Frustrating spins 1/2 and 3/2 on a ring of 7

Sites 1, 6, 7 have spin s = 3/2; sites 2, 3, 4, 5 have spin s = 1/2. H = Σ J Sᵢ·Sⱼ over 7 bonds:
J = 3 on 1–2, 5–6
J = 1 on 1–7, 2–3, 4–5, 6–7
J = x on 3–4
As x rises from 0, bound the first point x* at which the ground state's total spin changes.

Bounds are rounded outwards (lower ones down, upper ones up), and the intercepts and slopes of the states' lines are rounded up. Percentages come from the printed bounds.

Write H = A + xB. For x ≤ 0, Lieb–Mattis applies to the sublattices {1,3,4,6} and {2,5,7}, of spins 2×3/2 + 2×1/2 = 4 and 2×1/2 + 3/2 = 5/2, so S = 3/2. Let E be the lowest energy with S = 3/2, and F that of the other 6 sectors. Certified diagonalization (<0.1 s) gives, at x = 0:
S | multiplets | energy ≥ | slope ⟨B⟩ ≤
1/2 | 29 | −13.268 | −0.735
3/2 | 46 | −13.463 | 0.245
5/2 | 45 | −11.650 | 0.247
7/2 | 32 | −8.703 | 0.248
9/2 | 17 | −4.519 | 0.248
The 2 sectors left out have energy ≥ 2.302.

Split B into solvable pieces:
  S₃·S₄ ≥ −(1/2)×(1/2 + 1) = −0.75
So B ≥ −0.75. By Weyl, F ≥ −13.268 − 0.75x while E's state at x = 0 gives E ≤ −13.462 + 0.245x, so x* ≥ 0.194/0.995 ≥ 0.194.

E and F are concave, so they lie above their chords and below their states' lines ⟨A⟩ + x⟨B⟩. The spin holds while one of E's lines is under F's chords, and has changed once one of F's lines is under E's chords. A coarse scan first finds the spin changed at x = 0.5, so start there.
x = 0.5: E ≥ −13.341 with line −13.462 + 0.245x, and F ≥ −13.637 (S = 1/2) with line −13.267 − 0.738x.
  −13.462 + 0.245x minus F's chord is −0.194 at 0 and 0.2975 at 0.5, so x* ≥ 0.5×0.194/0.4915 ≥ 0.1973.
  −13.267 − 0.738x minus E's chord is 0.196 at 0 and −0.295 at 0.5, so x* ≤ 0.5×0.196/0.491 ≤ 0.1996.
x = 0.198: E ≥ −13.4141 with line −13.4624 + 0.2447x, and F ≥ −13.4138 (S = 1/2) with line −13.2677 − 0.7371x.
  [0, 0.198] is safe: at worst, at 0.198, −13.4139 < −13.4138.
  −13.4624 + 0.2447x minus F's chord is −0.0001494 at 0.198 and 0.29695 at 0.5, so x* ≥ 0.198 + 0.302×0.0001494/0.2970994 ≥ 0.1981.
  −13.2677 − 0.7371x minus E's chord is 0.0004542 at 0.198 and −0.29525 at 0.5, so x* ≤ 0.198 + 0.302×0.0004542/0.2957042 ≤ 0.1985.

So 0.1981 ≤ x* ≤ 0.1985. The width is 0.20% of the lower end, and Weyl's bound reached 97.9% of that end. To first order in x, S = 1/2 would cross at (−13.268 + 13.463)/(0.245 + 0.735) ≈ 0.199. Classical spins start to cant near 0.409. Further diagonalization finds a ground state with S = 1/2 at x = 0.199, 0.5, 1, 1.5, 2, 3, 5 and 10.